Effective mass along ∇x from the ground state's density, in a rhombohedral lattice with space group R3̄c

In the infinite continuum, H = −∇² + (∇²√ρ)/√ρ has ground state √ρ, where

ρ = 1 + 0.08 C₁ − 0.25 C₂
C₁ = cos(x + 4z) + cos(y − 4z) + cos(x − y − 4z)
C₂ = [sin(2x − y) − sin(x − 2y) − sin(x + y)] sin 3z

The coordinates are the phases of the reciprocal basis vectors, in which ∇² = ∂x² + ∂x∂y + ∂y² + 0.1∂z². For small k along ∇x the lowest band is φ|k|². Bound φ = m/m*, which is also a mean-field condensate's superfluid fraction at this density.

Bounds are rounded outwards (lower ones down, upper ones up). Percentages come from the printed numbers.

For periodic u, the state √ρ exp(iκ(x + u)) has energy κ²J, where J = ⟨ρ|∇(x + u)|²⟩ is a mean over the cell. The best u is exact to order κ², so φ = min J. Subdividing the cell proves 0.34 ≤ ρ ≤ 1.66, so φ ≥ 0.34. By Cauchy–Schwarz, any conserved current also gives a lower bound. A uniform one gives φ ≥ 1/⟨1/ρ⟩ ≥ 0.93. At fixed x, ρ averages to 1, so no u(x) improves on φ ≤ 1.

Any u has a residual r = ∇·ρ∇(x + u), and correcting it would lower J by exactly ⟨r (−∇·ρ∇)⁻¹ r⟩. Replacing ρ there by its extremes puts the minimum between J − R/0.34 and J − R/1.66, where R = ⟨r (−∇²)⁻¹ r⟩. These 32 waves are needed, with −∇²f = tf:

wave | t | mean square
f₁ = sin(x + 4z) | 2.6 | 1/2
f₂ = sin(y − 4z) + sin(x − y − 4z) | 2.6 | 1
f₃ = sin(2x − y + 3z) − sin(x + y + 3z) | 3.9 | 1
f₄ = sin(2x − y − 3z) − sin(x + y − 3z) | 3.9 | 1
f₅ = sin(y − z) − sin(x − y − z) | 1.1 | 1
f₆ = sin(2x − y) + sin(x + y) | 3 | 1
f₇ = sin 6z | 3.6 | 1/2
f₈ = sin(2y + z) − sin(2x − 2y + z) | 4.1 | 1
f₉ = sin(y − 7z) − sin(x − y − 7z) | 5.9 | 1
f₁₀ = sin(2x − y + 6z) + sin(x + y + 6z) | 6.6 | 1
f₁₁ = sin(2x − y − 6z) + sin(x + y − 6z) | 6.6 | 1
f₁₂ = cos(x − 2y) sin 6z | 6.6 | 1/4
f₁₃ = sin(3x − y + z) − sin(2x + y + z) | 7.1 | 1
f₁₄ = sin(3x − 2y − z) − sin(x + 2y − z) | 7.1 | 1
f₁₅ = sin(2x − 3y − z) + sin(x − 3y + z) | 7.1 | 1
f₁₆ = sin(x − 8z) | 7.4 | 1/2
f₁₇ = sin(y + 8z) + sin(x − y + 8z) | 7.4 | 1
f₁₈ = sin(2y + 7z) − sin(2x − 2y + 7z) | 8.9 | 1
f₁₉ = sin 3x | 9 | 1/2
f₂₀ = sin 3y + sin(3x − 3y) | 9 | 1
f₂₁ = sin(2x + 8z) | 10.4 | 1/2
f₂₂ = sin(2y − 8z) + sin(2x − 2y − 8z) | 10.4 | 1
f₂₃ = sin(3x − y + 7z) − sin(2x + y + 7z) | 11.9 | 1
f₂₄ = sin(3x − 2y − 7z) − sin(x + 2y − 7z) | 11.9 | 1
f₂₅ = sin(2x − 3y − 7z) + sin(x − 3y + 7z) | 11.9 | 1
f₂₆ = sin(4x − 2y) + sin(2x + 2y) | 12 | 1
f₂₇ = sin(3x + 6z) | 12.6 | 1/2
f₂₈ = sin(3x − 6z) | 12.6 | 1/2
f₂₉ = sin(3y + 6z) + sin(3x − 3y + 6z) | 12.6 | 1
f₃₀ = sin(3y − 6z) + sin(3x − 3y − 6z) | 12.6 | 1
f₃₁ = sin(4x − 2y + 6z) + sin(2x + 2y + 6z) | 15.6 | 1
f₃₂ = sin(4x − 2y − 6z) + sin(2x + 2y − 6z) | 15.6 | 1

∇x·∇C₁ = −f₁ − 0.5 f₂ and ∇x·∇C₂ = 0.75 f₃ − 0.75 f₄. So u = 0 has r = −0.08 f₁ − 0.04 f₂ − 0.1875 f₃ + 0.1875 f₄ and R = 0.08²×(1/2)/2.6 + 0.04²×1/2.6 + 0.1875²×1/3.9 + 0.1875²×1/3.9 ≈ 0.01988, giving 0.941 ≤ φ ≤ 0.989. Next vary u in f₁, f₂, f₃ and f₄.

−∇·(C₁∇f₁) = (3/4) f₆ + (37/20) f₁₇ + (13/5) f₂₁
−∇·(C₂∇f₁) = (1/40) f₅ + (7/20) f₈ + (23/40) f₉ + (29/40) f₁₃ − (19/20) f₁₈ − (53/40) f₂₃
−∇·(C₁∇f₂) = (3/4) f₆ + (37/10) f₁₆ − (37/20) f₁₇ + (13/5) f₂₂
−∇·(C₂∇f₂) = (1/40) f₅ + (7/20) f₈ + (23/40) f₉ − (29/40) f₁₄ + (29/40) f₁₅ − (19/20) f₁₈ + (53/40) f₂₄ − (53/40) f₂₅
−∇·(C₁∇f₃) = −(3/5) f₅ + (21/10) f₁₄ − (51/20) f₁₈ + (33/10) f₂₃
−∇·(C₂∇f₃) = (3/8) f₆ + (9/10) f₇ − (33/40) f₁₀ − (33/20) f₁₂ − (9/4) f₁₉ − (9/8) f₂₀ + (3/2) f₂₆ + (63/20) f₂₇ + (63/40) f₂₉ − (39/20) f₃₁
−∇·(C₁∇f₄) = −(27/20) f₈ − (9/5) f₉ + (21/10) f₁₃ + (33/10) f₂₄
−∇·(C₂∇f₄) = −(3/8) f₆ + (9/10) f₇ + (33/40) f₁₁ − (33/20) f₁₂ + (9/4) f₁₉ + (9/8) f₂₀ − (3/2) f₂₆ − (63/20) f₂₈ − (63/40) f₃₀ + (39/20) f₃₂

With coefficients c₁, c₂, c₃ and c₄, J = 1 + 0.08 c₁ + 0.08 c₂ + 0.375 c₃ − 0.375 c₄ + 1.3 c₁² + 2.6 c₂² + 3.9 c₃² + 3.9 c₄². Near its minimum, u = −0.031 f₁ − 0.015 f₂ − 0.048 f₃ + 0.048 f₄ has J ≈ 0.98013 and
r = 0.0006 f₁ − 0.001 f₂ − 0.0003 f₃ + 0.0003 f₄ − 0.0025915 f₅ − 0.00624 f₆ + 0.001159 f₈ + 0.0002995 f₉ + 0.0099 f₁₀ + 0.0099 f₁₁ − 0.01368275 f₁₃ + 0.01078275 f₁₄ − 0.00271875 f₁₅ + 0.00444 f₁₆ + 0.002368 f₁₇ + 0.001133 f₁₈ + 0.054 f₁₉ + 0.027 f₂₀ + 0.006448 f₂₁ + 0.00312 f₂₂ + 0.02294075 f₂₃ − 0.01764075 f₂₄ + 0.00496875 f₂₅ − 0.036 f₂₆ − 0.0378 f₂₇ − 0.0378 f₂₈ − 0.0189 f₂₉ − 0.0189 f₃₀ + 0.0234 f₃₁ + 0.0234 f₃₂.
Then R ≈ 0.000762 (its largest parts being 21% from f₁₉, 14% from f₂₆ and 11% from f₂₀), so 0.9778 ≤ φ ≤ 0.9797. The best u has the symmetry of ∇x·∇ρ, and all such waves up to a cutoff give:

symmetrized waves in u | J ≤ | φ ≥ | φ ≤ | width/(1 − φ) | time
11 with t ≤ 3.9 | 0.9802 | 0.9779 | 0.9797 | 8.7% | 1 ms
29 with t ≤ 7.4 | 0.9801 | 0.9780 | 0.9797 | 8.2% | 10 ms
68 with t ≤ 13.4 | 0.97939 | 0.97906 | 0.97933 | 1.3% | 2 ms
150 with t ≤ 23.9 | 0.979273 | 0.979234 | 0.979265 | 0.15% | 8 ms
331 with t ≤ 41 | 0.9792578 | 0.9792545 | 0.9792571 | 0.013% | 23 ms

So 1.0211822 ≤ m*/m ≤ 1.0211850. Second order in ρ − 1 gives 1 − 0.01988, which is provably too high, by about 4.2% of 1 − φ. Along ∇z, φ lies in [0.9827, 0.9828], so that direction is lighter.

Changing the modulation gives:

ρ | second order | certified φ
1 + 0.04 C₁ − 0.125 C₂ | 0.9950 | [0.9949, 0.9950]
1 − 0.25 C₂ | 0.9820 | [0.9812, 0.9813]
1 + 0.08 C₁ | 0.9982 | [0.9981, 0.9982]